Choosing N-representability conditions beyond P, Q and G: one C=N bond and one N–H σ bond of the molecule CC1CC1=N with its C4–N bond stretched to 1.65 Å

The molecule C₄H₇N (SMILES CC1CC1=N, with its heavy atoms numbered from the left), with its C4–N bond stretched from 1.24 to 1.65 Å. Bond lengths in Å: N–H12 1.02. We keep 6 electrons in 6 localized RHF/6-31G* orbitals, and freeze the other 32. Filled in the mean field: 1 = σ(C4–N), 2 = σ(N–H12), 3 = π(C4–N). Empty: 4 = π*(C4–N), 5 = σ*(N–H12), 6 = σ*(C4–N).

H = Σ h_pq E_pq + ½ Σ (pq|rs)(E_pq E_rs − δ_qr E_ps), where E_pq = a_p†a_q + b_p†b_q, and a and b annihilate up and down electrons. Our bounds are for this finite model, defined by these rounded integrals, with h_pq = h_qp, (pq|rs) = (qp|rs) = (rs|pq) and all others zero. Repulsion integrals under 10 were replaced by their mean field. All energies are in millihartree.
h11 = −3079, h22 = −3287, h33 = −2607, h44 = −2190, h55 = −2178, h66 = −2529, h12 = −169, h15 = −38, h16 = 341, h25 = −415, h26 = 91, h34 = 357, h56 = 71
(11|11) = 648, (11|22) = 425, (11|33) = 474, (11|44) = 487, (11|55) = 395, (11|66) = 615, (22|22) = 772, (22|33) = 458, (22|44) = 360, (22|55) = 678, (22|66) = 480, (33|33) = 478, (33|44) = 431, (33|55) = 423, (33|66) = 497, (44|44) = 510, (44|55) = 336, (44|66) = 494, (55|55) = 659, (55|66) = 450, (66|66) = 648
(12|12) = 20, (13|13) = 44, (14|14) = 31, (15|15) = 15, (16|16) = 168, (23|23) = 33, (24|24) = 17, (25|25) = 170, (26|26) = 28, (34|34) = 139, (35|35) = 16, (36|36) = 25, (45|45) = 10, (46|46) = 35, (56|56) = 23
(11|12) = 31, (11|16) = 12, (11|25) = 93, (11|26) = −33, (22|15) = 27, (22|16) = −127, (22|25) = 56, (22|34) = −142, (33|12) = 16, (33|16) = −60, (33|25) = 101, (33|26) = −12, (33|34) = −80, (44|12) = 11, (44|16) = 44, (44|25) = 74, (44|26) = −14, (44|34) = 38, (55|15) = 22, (55|16) = −118, (55|25) = 14, (55|34) = −128, (55|56) = 11, (66|12) = 23, (66|16) = −45, (66|25) = 126, (66|26) = −23, (66|34) = −46
(12|15) = 10, (12|25) = 17, (12|26) = −22, (12|56) = −16, (13|14) = 15, (13|23) = 14, (13|24) = −10, (13|46) = 35, (14|36) = 22, (14|46) = 19, (15|25) = −11, (15|26) = −13, (15|56) = −15, (16|25) = −55, (16|34) = 120, (16|56) = −11, (23|24) = −23, (23|35) = 19, (23|45) = −15, (24|35) = −14, (24|45) = 12, (25|34) = −52, (26|56) = 21, (34|56) = −13, (35|45) = −13

How cheaply can we bound the energy E of the lowest singlet to within 3? The variational 2-RDM (two-electron reduced density matrix) lower bound, or bootstrap, is a semidefinite program. Its unknowns are the one- and two-body moments (expectation values), and it minimizes ⟨H⟩ under conditions that the true state meets. The moments that it finds, the minimizer, need not be those of any state. They can be taken real, and averaged over spin rotations and the changes of orbitals' signs that leave H unchanged. We start with the sum rules ⟨N⟩ = 6, ⟨E_pq N⟩ = 6⟨E_pq⟩ and ⟨S²⟩ = 0, and with ⟨O†O⟩ ≥ 0 for every O that removes two electrons (the P condition), adds two (Q) or moves one (G). At each step we try further conditions, going on to larger ones, up to a limit, if none gains much. We shortlist them by their results, and from that list keep the cheapest that meets the target, or else the cheapest that gains at least two thirds as much as the best.

For orbital 1, say, α1 = a1†a1, β1 = b1†b1, α1′ = 1 − α1, n1 = E11, m1 = 2 − n1, S1 is its spin, and z1, s1 and d1 project on zero, single and double occupation. A configuration lists the number of electrons in each orbital. The upper bound comes from a truncated configuration-interaction (CI) trial state, here multireference CISD (up to two electrons moved from 222000 or 220200), at −10918.94. Its main configurations, with their weights rounded down, are 222000 89.2%, 220200 4.4%, 121101 2.3%, 221100 1.5%, 022002 0.84%, 202020 0.64%. We build several such states with the help of full CI, which is affordable here, and pick one with a small error. Full CI also guides the search, by showing how much is left to gain. Numbers are computed in floating point unless they are called proved. Proved bounds are rounded outwards. Unproved energies and gains can be off by 1 in their last digit, as we round them so that they add up. Working uses the printed numbers, an expectation value given without working uses the unrounded moments, and a 0 may be a small number rounded.

Step 1. P, Q and G give −10928.27, which leaves a gap of 9.33. We show a few of the moments, rounded, in units of 10⁻⁴. We mostly pick ones that differ a lot from the trial state's, or that a test below depends on.
moment | meaning | trial state | minimizer
d6 | σ*(C4–N) doubly occupied | 107 | 137
m3 | holes in π(C4–N) | 1361 | 1531
n4 | electrons in π*(C4–N) | 1357 | 1531
z2 | σ(N–H12) empty | 70 | 104
S4·S6 | spin correlation of π*(C4–N) and σ*(C4–N) | −113 | −158
E32E54 | electrons from σ(N–H12) to π(C4–N) and from π*(C4–N) to σ*(N–H12) | 306 | 467
E61E43 | electrons from σ(C4–N) to σ*(C4–N) and from π(C4–N) to π*(C4–N) | −2554 | −2898
Against the trial state, the minimizer changes the terms of H that move no electrons by +16.6. Among the others, it saves most on moving two electrons from σ(C4–N) and π(C4–N) to π*(C4–N) and σ*(C4–N) (−8.4), then a pair from σ(N–H12) to σ*(N–H12) (−5.2), then a pair from σ(C4–N) to σ*(C4–N) (−4.2).
With K = n4 + n5 + n6 electrons excited, ⟨K(K − 1)⟩/⟨K⟩ would be 1 for double excitations alone. It is 1.01 in the trial state and 1.20 in the minimizer, whose excitations come in larger bunches.

Erdahl's T1 condition is ⟨O†O + OO†⟩ ≥ 0 for any sum O of products of three annihilators. The three-body terms cancel. T2 is like T1, but for products of a creator followed by two annihilators. The negative eigenvalues of the whole T1 matrix, over spin orbitals, add up to −1204 in those units, with most weight on products of the orbitals 235 (10%), 134 (9%), 146 (9%) and 346 (8%). Those of T2 add up to −5854, led by 4†34 (4%), 3†34 (4%), 3†16 (3%) and 3†14 (3%).

To find the numbered tests, we scan thousands of simple inequalities at the minimizer, and pick a few that it breaks, favouring short ones with a large estimated gain. For contrast, we sometimes add one that it meets.

(1) This tests the amplitude for moving two electrons from σ(N–H12) and π*(C4–N) to π(C4–N) and σ*(N–H12) with the T2 operators u = b2†a2a5, v = b2†a3a4 and w = b3†a2a4, writing (u,v) for ⟨u†v + vu†⟩.
(u,u) = ⟨α2β2′α5 + α2′β2α5′⟩ = ⟨α2′ − α2′β2′ − α2′α5 + β2′α5⟩ = 115 − 104 − 111 + 105 = 5
(v,v) = ⟨β2′α3α4 + β2α3′α4′⟩ = ⟨α3′ − β2′α3′ + β2′α4 − α3′α4⟩ = 766 − 39 + 22 − 736 = 13
(w,w) = ⟨α2β3′α4 + α2′β3α4′⟩ = ⟨α2′ − α2′β3′ − α2′α4 + β3′α4⟩ = 115 − 39 − 27 + 567 = 616
(u,v) = ⟨a2†a5†a4a3⟩ = −7
(u,w) = ⟨−a5†b3†b2a4⟩ = −108
(v,w) = ⟨−a3†b3†b2a2⟩ = −29
For O = 6u + 2v + w, (O,O) = 36(5) + 4(13) + 616 + 24(−7) + 12(−108) + 4(−29) = −732, which is impossible. The trial state gives 341. Mixing in 732/1073 ≈ 68% of the trial state would repair it, so alone it can close at most that much of the gap.

(2) The spin of σ*(C4–N) can't pair fully with σ(C4–N) and π*(C4–N) at once. They have spin j ≤ 1, and its product with a spin ½ is at least −(j + 1)/2. So S6·(S1 + S4) ≥ −s6.
⟨s6 + S1·S6 + S4·S6⟩ = 310 + (−183) + (−158) = −31, which is impossible. The trial state gives 17.2.

T2′ extends T2 by letting each of its two squares add its own single annihilators, on any of the same orbitals, to O. Braces limit O to some orbitals. Three sets in braces give the orbitals for each of O's three factors. We can ask that a few orbitals have a positive reduced density matrix, with only the electron numbers and spins that the other orbitals can complete. Its higher moments are new unknowns, shared with any other condition on those orbitals.
A condition's cost is its number of Lagrange multipliers: one for an equation or inequality, and r(r + 1)/2 for each spin block with r rows, which makes 2034 for P, Q and G. Its least eigenvalue is that of its matrix at the current minimizer, in the moments' units, with a row for each distinct product of operators. Its gain is the rise in the bound when we add it and solve again. A density matrix has a row for each allowed state. Higher moments are chosen to make the least eigenvalue as large as possible, even where kept conditions share them.
To search for good orbitals for a type of condition, we estimate the gains of many choices, solve with up to three of the most promising, and list the best. Other candidates may just take the orbitals of a numbered test. In all we solve with 16 conditions, and list 8.
condition | cost | least eigenvalue | gain
(1) alone | 1 | – | 0.58
(2) for every choice of orbitals | 60 | – | 0.19
T2′ on {2,6} | 81 | −11 | 0.02
density matrix of {1,3,4} | 105 | −4.2 | 0.54
T2 on {2,3}†{2,3}{4,5} | 172 | −19 | 0.63
T1 on {1,3,4,6} | 220 | −63 | 1.63
density matrices of {1,3,4}, {1,3,6} and {3,4,6} | 315 | −4.2 | 0.94
T2′ on {3,4,6}†{6}{1,3,4} | 396 | −39 | 0.80
We keep T1 on {1,3,4,6}, and the gap falls to 7.70.

Step 2.
moment | meaning | trial state | minimizer
d5 | σ*(N–H12) doubly occupied | 71 | 108
m2m3 | holes in σ(N–H12) times holes in π(C4–N) | 42 | 155
m3n5 | holes in π(C4–N) times electrons in σ*(N–H12) | 42 | 152
E32E54 | electrons from σ(N–H12) to π(C4–N) and from π*(C4–N) to σ*(N–H12) | 306 | 460
E61E43 | electrons from σ(C4–N) to σ*(C4–N) and from π(C4–N) to π*(C4–N) | −2554 | −2828
⟨K(K − 1)⟩/⟨K⟩ is 1.17, against 1.01 in the trial state.

The negative eigenvalues of T1 add up to −944, led by 245 (12%), 235 (11%), 125 (9%) and 136 (8%). Those of T2 add up to −4432, led by 5†35 (3%), 4†34 (3%), 3†25 (3%) and 5†45 (3%).

(3) This tests the amplitude for moving two electrons from σ(N–H12) and π*(C4–N) to π(C4–N) and σ*(N–H12) with the T2 operators u = b5†a2a5, v = b4†a3a5 and w = b5†a3a4.
(u,u) = ⟨α2α5β5′ + α2′α5′β5⟩ = ⟨α5 − α2′α5 + α2′β5 − α5β5⟩ = 115 − 112 + 106 − 108 = 1
(v,v) = ⟨α3β4′α5 + α3′β4α5′⟩ = ⟨α5 + α3′β4 − α3′α5 − β4α5⟩ = 115 + 526 − 37 − 40 = 564
(w,w) = ⟨α3α4β5′ + α3′α4′β5⟩ = ⟨α4 − α3′α4 + α3′β5 − α4β5⟩ = 739 − 709 + 39 − 40 = 29
(u,v) = ⟨−a3†b5†b4a2⟩ = −104
(u,w) = ⟨a2†a5†a4a3⟩ = −2
(v,w) = ⟨−a5†b5†b4a4⟩ = −14
For O = 6u + v + w, (O,O) = 36(1) + 564 + 29 + 12(−104) + 12(−2) + 2(−14) = −671, which is impossible. The trial state gives 216.

(4) The spin of σ(C4–N) can couple to σ*(N–H12) only while that holds one electron, and S1·S5 is −¾ in a singlet and ¼ in a triplet. So S1·S5 ≤ ¼ s5.
⟨¼ s5 − S1·S5⟩ = ¼(12) − 17 = −14, which is impossible. The trial state gives 5.6. So alone it can close at most 14/19.6 ≈ 71% of the gap.

Doublet or quartet limits O to that spin.
We solve with 15 conditions, and list 7.
condition | cost | least eigenvalue | gain
(4) alone | 1 | – | 0.08
(3) with any coefficients | 6 | −18 | 0.42
density matrix of {1,5} | 15 | −6.8 | 0.09
T2′ on {1,5} | 81 | −18 | 0.06
density matrix of {2,5,6} | 105 | −1.3 | 0.36
T1 on {1,2,5,6} | 220 | −25 | 0.97
quartet T2 on {1,2,3,4,5}†{2,4,5}{3,4,5} | 465 | −27 | 1.33
We keep T1 on {1,2,5,6}, and the gap falls to 6.73.

Step 3.
moment | meaning | trial state | minimizer
d5 | σ*(N–H12) doubly occupied | 71 | 102
m2m3 | holes in σ(N–H12) times holes in π(C4–N) | 42 | 146
m3n5 | holes in π(C4–N) times electrons in σ*(N–H12) | 42 | 172
S5·S6 | spin correlation of σ*(N–H12) and σ*(C4–N) | −8 | −13
E61E43 | electrons from σ(C4–N) to σ*(C4–N) and from π(C4–N) to π*(C4–N) | −2554 | −2797

The negative eigenvalues of T1 add up to −723, led by 235 (14%), 245 (13%), 136 (8%) and 125 (6%). Those of T2 add up to −3497, led by 4†34 (4%), 3†34 (4%), 3†25 (4%) and 4†25 (4%).

(5) The spin of σ*(N–H12) can't pair fully with σ(N–H12) and σ*(C4–N) at once. They have spin j ≤ 1. So S5·(S2 + S6) ≥ −s5.
⟨s5 + S2·S5 + S5·S6⟩ = 20 + (−14) + (−13) = −7, which is impossible. The trial state gives 16.3.

(6) This tests the amplitude for moving a pair from π(C4–N) to π*(C4–N) with the T2 operators u = b5†a2a5, v = b4†a3a5, w = b5†a3a4 and x = b3†a4a5.
(u,u) = ⟨α2α5β5′ + α2′α5′β5⟩ = ⟨α5 − α2′α5 + α2′β5 − α5β5⟩ = 1
(v,v) = ⟨α3β4′α5 + α3′β4α5′⟩ = ⟨α5 + α3′β4 − α3′α5 − β4α5⟩ = 549
(w,w) = ⟨α3α4β5′ + α3′α4′β5⟩ = ⟨α4 − α3′α4 + α3′β5 − α4β5⟩ = 41
(x,x) = ⟨β3′α4α5 + β3α4′α5′⟩ = ⟨1 − β3′ − α4 − α5 + β3′α4 + β3′α5 + α4α5⟩ = 9019
(u,v) = ⟨−a3†b5†b4a2⟩ = −84
(u,w) = ⟨a2†a5†a4a3⟩ = 1
(u,x) = ⟨−a4†b5†b3a2⟩ = −248
(v,w) = ⟨−a5†b5†b4a4⟩ = −41
(v,x) = ⟨−a4†b4†b3a3⟩ = 2091
(w,x) = ⟨a5†b5†b3a3⟩ = −104
For O = 20u + 7v + 3w − x, (O,O) = 400(1) + 49(549) + 9(41) + 9019 + 280(−84) + 120(1) − 40(−248) + 42(−41) − 14(2091) − 6(−104) = −7163, which is impossible. The trial state gives 2296. So alone it can close at most 7163/9459 ≈ 76% of the gap.

We solve with 23 conditions, and list 12.
condition | cost | least eigenvalue | gain
(6) alone | 1 | – | 0.58
(6) with any coefficients | 10 | −16 | 0.61
quartet T1 on {1,2,4,5,6} | 55 | −5.1 | 0.10
(5) for every choice of orbitals | 60 | – | 0.03
T2′ on {1,5} | 81 | −2.6 | 0.01
density matrix of {1,2,5} | 105 | −0.55 | 0.14
density matrices of {1,2,5}, {2,3,5} and {2,4,5} | 315 | −1.2 | 0.21
density matrices of {1,2,5}, {2,3,5}, {2,4,5} and {2,5,6} | 420 | −1.2 | 0.27
quartet T2 on {1,2,3,4,5}†{2,4,5}{3,4,5} | 465 | −21 | 0.83
T1 on {1,2,3,4,5} | 875 | −31 | 1.03
T1 on {1,2,5}{2,4,5}{3,4,5,6} | 1126 | −33 | 1.13
T2′ on {1,2,3,4,5}†{5}{2,3,4,5} | 1155 | −34 | 0.72
We keep quartet T2 on {1,2,3,4,5}†{2,4,5}{3,4,5}, and the gap falls to 5.90.

Step 4. The unit is now 10⁻⁵.
moment | meaning | trial state | minimizer
m1 | holes in σ(C4–N) | 4914 | 5683
n6 | electrons in σ*(C4–N) | 4967 | 5755
n5n6 | electrons in σ*(N–H12) times electrons in σ*(C4–N) | 149 | 756
E52² | a pair from σ(N–H12) to σ*(N–H12) | −16027 | −17942
E61E43 | electrons from σ(C4–N) to σ*(C4–N) and from π(C4–N) to π*(C4–N) | −25537 | −27941
Against the trial state, the minimizer changes the terms of H that move no electrons by +13.0. Among the others, it saves most on moving two electrons from σ(C4–N) and π(C4–N) to π*(C4–N) and σ*(C4–N) (−5.7), then a pair from σ(N–H12) to σ*(N–H12) (−3.3), then a pair from σ(C4–N) to σ*(C4–N) (−2.8).

The negative eigenvalues of T1 add up to −4161, led by 136 (11%), 235 (10%), 245 (10%) and 146 (9%). Those of T2 add up to −20358, led by 4†34 (5%), 3†34 (4%), 6†16 (3%) and 4†16 (3%).

(7) W = S4·S5 − 3 S1·S5 vanishes unless σ*(N–H12) has an unpaired electron. If only orbital 4 has one too, W ≥ −¾, and if only 1 has, W ≥ −¾. If both have, W is −½ in the quartet and ½ ± ½√13 in the doublets. So, rounding down, W ≥ −(11/8) s5.
⟨(11/8) s5 + S4·S5 − 3 S1·S5⟩ = (11/8)(427) + (−181) − 3(103) ≈ 97, so it holds. The trial state gives 250.

We solve with 18 conditions, and list 9.
condition | cost | least eigenvalue | gain
T2′ on {1,2} | 81 | 71 | 0.00
quartet T1 | 210 | −70 | 0.13
quartet T2 on {1,3,4,5}†{1,5,6}{4,5,6} | 300 | −102 | 0.33
density matrix of {1,2,5,6} | 860 | −4.1 | 0.88
T2′ on {1,3,6}†{3,4}{1,3,4,6} | 1110 | −141 | 0.16
density matrices of {1,2,5,6} and {1,3,4,5} | 1720 | −5.1 | 1.31
quartet T2 on {1,2,3,4,6}†{2,3,4,6}{1,3,4,5,6} | 2485 | −164 | 1.15
all of T1 | 2695 | −219 | 1.49
T2′ on {3,4,5,6}†{1,3}{3,4,5,6} | 2891 | −193 | 0.52
We keep the density matrices of {1,2,5,6} and {1,3,4,5}, and the gap falls to 4.59.

Step 5. The unit is now 10⁻⁴.
moment | meaning | trial state | minimizer
m1 | holes in σ(C4–N) | 491 | 559
n6 | electrons in σ*(C4–N) | 497 | 566
S3·S4 | spin correlation of π(C4–N) and π*(C4–N) | −239 | −273
E52² | a pair from σ(N–H12) to σ*(N–H12) | −1603 | −1770
E61E43 | electrons from σ(C4–N) to σ*(C4–N) and from π(C4–N) to π*(C4–N) | −2554 | −2750

The negative eigenvalues of T1 add up to −180, led by 235 (16%), 146 (11%), 346 (11%) and 245 (8%). Those of T2 add up to −838, led by 4†34 (8%), 3†34 (6%), 4†25 (5%) and 3†16 (3%).

We solve with 7 conditions, and list 5.
condition | cost | least eigenvalue | gain
quartet T1 | 210 | −3.2 | 0.05
density matrices of {1,2,3}, {1,2,4}, {1,3,6} and {3,4,6} | 420 | −0.15 | 0.07
T2′ on {3,4,6} | 606 | −0.47 | 0.00
all of T1 | 2695 | −13 | 0.63
quartet T2 on {1,2,3,5,6}†{1,3,4,5,6}{2,3,4,5,6} | 2850 | −6.1 | 0.47
We keep all of T1, and the gap falls to 3.96.

Step 6.
moment | meaning | trial state | minimizer
m1 | holes in σ(C4–N) | 491 | 553
n6 | electrons in σ*(C4–N) | 497 | 559
S3·S4 | spin correlation of π(C4–N) and π*(C4–N) | −239 | −273
E61² | a pair from σ(C4–N) to σ*(C4–N) | −1894 | −2064
E61E43 | electrons from σ(C4–N) to σ*(C4–N) and from π(C4–N) to π*(C4–N) | −2554 | −2761

The whole T1 matrix has hardly any negative part. The negative eigenvalues of T2 add up to −262, led by 4†34 (14%), 3†34 (8%), 6†16 (6%) and 4†44 (4%).

condition | cost | least eigenvalue | gain
quartet T1 | 210 | 0 | 0.00
density matrices of {1,2,3}, {1,2,4}, {1,3,6} and {1,4,6} | 420 | 0.03 | 0.05
quartet T2 on {1,2,3,5,6}†{1,3,4,5,6}{2,3,4,5,6} | 2850 | −2.8 | 0.12
T2′ on {1,2,3,4,5,6}†{1,2,3,6}{1,2,3,4,6} | 14076 | −26 | 1.08
We keep T2′ on {1,2,3,4,5,6}†{1,2,3,6}{1,2,3,4,6}, and the gap falls to 2.88.

These six additions cost 19396, and meet the target. Leaving out each addition in turn would lose 0.00, 0.00, 0.00, 0.14, 0.10 and 1.08. So all of T1, the costliest that the target can spare, could now be dropped, which would save 2695 and leave a gap of 2.98. For comparison, P, Q and G would leave 4.41 with all of T1 at a cost of 2695, or 2.63 with all of T2′ at a cost of 30201.

For the conditions that we kept, the Lagrange multipliers write H as a constant plus terms with nonnegative expectation values (a sum-of-squares certificate, too long to print). Rounding them and the trial state, checking in exact arithmetic and rounding the result outwards proves −10921.82 ≤ E ≤ −10918.93.
Evaluating the certificate in the trial state shows where the remaining gap is, rounded so as to add up: 0.03 in P, 0.21 in Q, 1.08 in G, 0.11 in the density matrices of {1,2,5,6} and {1,3,4,5}, 0.10 in all of T1 and 1.35 in T2′ on {1,2,3,4,5,6}†{1,2,3,6}{1,2,3,4,6}. The other conditions have under 0.01 each. Full CI gives −10921.04, so 2.10 of the gap is the trial state's own error.